Moment hierarchy for a compass-type model on the hyperkagome lattice, K = (1, 1)

Spins 1/2 with Pauli matrices σ = (X, Y, Z) sit on the infinite hyperkagome lattice (corner-sharing triangles in three dimensions). Its 3D cell has six sites (A1 to A4, B1, B2), and B2(0,1,0) is B2 shifted by (0,1,0) cells. Each cell's twelve bonds form two symmetry classes:
class 1, K₁ = 1: x-bonds A1–B2(0,1,0), A2–B1, A3–B2, A4–B1; y-bonds A1–B1, A2–B2, A3–B1(1,0,0), A4–B2(0,1,1) (making a connected net)
class 2, K₂ = 1: z-bonds A1–A2, A1–A4(0,0,−1), A2–A3, A3–A4(1,0,0) (making chains)
H = Σ K σᵞᵢσᵞⱼ counts each bond once. Here γ is the bond's own axis. Bound the ground-state energy per site, e.

Bounds and proved ranges are rounded outwards (lower ends down, upper ends up). Gaps and percentages come from the printed numbers.

Let k₁, k₂ be the means of ⟨σᵞσᵞ⟩ over each class. Then e = (4/3)k₁ + (2/3)k₂. A symmetry that permutes the bonds' axes permutes X, Y and Z with them, by a rotation that includes time reversal if the permutation is odd. Squares give a first bound. Products are symmetrized, so that anticommuting strings cancel, and a string outside H is bounded by ±1.
Call A1 site 0 and B2(0,1,0), B1, A2, A4(0,0,−1) sites 1 to 4, with T₁ = X₀X₁+Y₀Y₂ and T₂ = Z₀Z₃+Z₀Z₄. For V = 1.7 + T₁ + 0.5 T₂,
  0 ≤ V² = 2.89 + 3.4 T₁ + 1.7 T₂ + T₁² + T₁T₂ + 0.25 T₂².
On average T₁ = 2k₁, T₂ = 2k₂, T₁² = 2, T₁T₂ = 0 and T₂² ≤ 4, so 6.8 k₁ + 3.4 k₂ ≥ −5.89.
Multiplying by 10/51 gives e ≥ −1.1550.

Any state bounds e from above. These repeat a unit along the given cell vectors, perhaps with commuting or disjoint gates on top, so that interval arithmetic can evaluate them on the infinite lattice.
optimized unit | repeated by | e ≤
six unentangled spins | (1,0,0) (0,1,0) (0,0,1) | −0.8333
six spins with 12 commuting gates exp(−iθSᶻSᶻ), one a bond, in local axes | (1,0,0) (0,1,0) (0,0,1) | −0.9489
one 15-site and one 9-site cluster | (1,2,1) (1,1,−1) (1,0,1) | −0.9243
one 13-site and one 11-site cluster joined by four 4-site and one 3-site gate | (1,2,1) (1,0,1) (1,0,−1) | −0.9690

The matrix ⟨P†Q⟩ over any list of operators is positive semidefinite in every state. A ground state averaged over symmetries keeps its energy, so entries can be equated under translations and 8 point operations, and many vanish or coincide by spin symmetries and time reversal. Optimizing over the remaining entries, or moments, is a semidefinite program, whose dual certificate is verified in interval arithmetic. Lists are centred on A1 and B1, with 1 included, and reach is the sum of an operator's sites' distances from the centre, in bonds. For example, with A1, B2(0,1,0), B1, A2 as sites 0 to 3, the matrix's real part includes
P \ Q | X₀ | X₁ | iY₀Z₃ | iZ₀Y₂
X₀ | 1 | k₁ | −k₂ | k₁
X₁ | k₁ | 1 | 0 | 0
iY₀Z₃ | −k₂ | 0 | 1 | 0
iZ₀Y₂ | k₁ | 0 | 0 | 1

rung | operators added (how many at each centre) | moments | e ≥ | relative gap to −0.9690 | uncertified k₁, k₂ | seconds
1 | X, Y, Z to reach 1 (15+15); H's own bond strings to reach 1 (4+4) | 4 | −1.1548 | 19% | −0.58, −0.58 | <0.1
2 | X, Y, Z to reach 6 (555+555); H's own bond strings to reach 9 (154+154) | 843 | −1.1548 | 19% | −0.58, −0.58 | 2
3 | other Pauli strings on bonds to reach 12 (2496+2496) | 906 | −1.0747 | 11% | −0.58, −0.45 | 1
4 | products of spins two steps apart to reach 3 (180+180) | 1273 | −1.0734 | 11% | −0.57, −0.48 | 2
5 | three-spin products to reach 3 (378+378) | 1330 | −1.0250 | 5.8% | −0.50, −0.55 | 2
6 | H's own bond strings to reach 12 (312+312); products of spins two steps apart to reach 10 (3456+3456); three-spin products to reach 7 (1566+1566) | 5522 | −1.0208 | 5.3% | −0.49, −0.55 | 100
Three-spin products live on connected triples.

Starting from rung 5's −1.0250, each group of operators is either dropped or extended by one shell, and the extensions' gains were used to choose rung 6:
operators | e ≥ if dropped | next reach (how many) | moments | e ≥ if extended
X, Y, Z | −1.0278 | not run | – | –
H's own bond strings | −1.0274 | 10 (192+192) | 1573 | −1.0248
other Pauli strings on bonds | −1.0306 | not run | – | –
products of spins two steps apart | −1.0275 | 4 (324+324) | 1447 | −1.0234
three-spin products | −1.0734 | 4 (594+594) | 1638 | −1.0242
Dropping three-spin products costs most, 0.0484 or 86% of that rung's gap. Of the extensions that were run, that of products of spins two steps apart gains most, 0.0016 or 2.9% of that rung's gap. Adding other Pauli strings on bonds gained 0.0801 at first, but only 0.0056 of that is lost by dropping them now.

Rung 6 raises the −1.1550 worked out above to −1.0208, with a separate certificate that isn't printed. So −1.0208 ≤ e ≤ −0.9690, which is 0.1357 to 0.1875 below the unentangled state's −0.8333. Diagonalizing 12 sites with periods (1,1,0) (1,0,1) (0,1,1) gives an uncertified −1.0057. Minimizing and maximizing a mean under rung 5 and e ≤ −0.9690 bounds it too.
symmetry-averaged mean | rung 6, uncertified | best trial state | proved range
k₁ | −0.491 | −0.407 | −0.594 to −0.323
k₂ | −0.548 | −0.639 | −0.806 to −0.266

At other values of K₂, rung 5 and a state with commuting gates, its repeating unit and angles chosen afresh for each row, give these bounds, beside the rung's uncertified means:
K₂ | e ≥ | e ≤ | relative gap | k₁ | k₂
0.25 | −0.8410 | −0.7845 | 7.2% | −0.61 | −0.17
0.5 | −0.8814 | −0.8105 | 8.7% | −0.58 | −0.31
0.75 | −0.9434 | −0.8545 | 10% | −0.55 | −0.43
1.25 | −1.1253 | −1.0695 | 5.2% | −0.43 | −0.66
1.5 | −1.2422 | −1.2028 | 3.3% | −0.37 | −0.74
2 | −1.5109 | −1.4909 | 1.3% | −0.28 | −0.86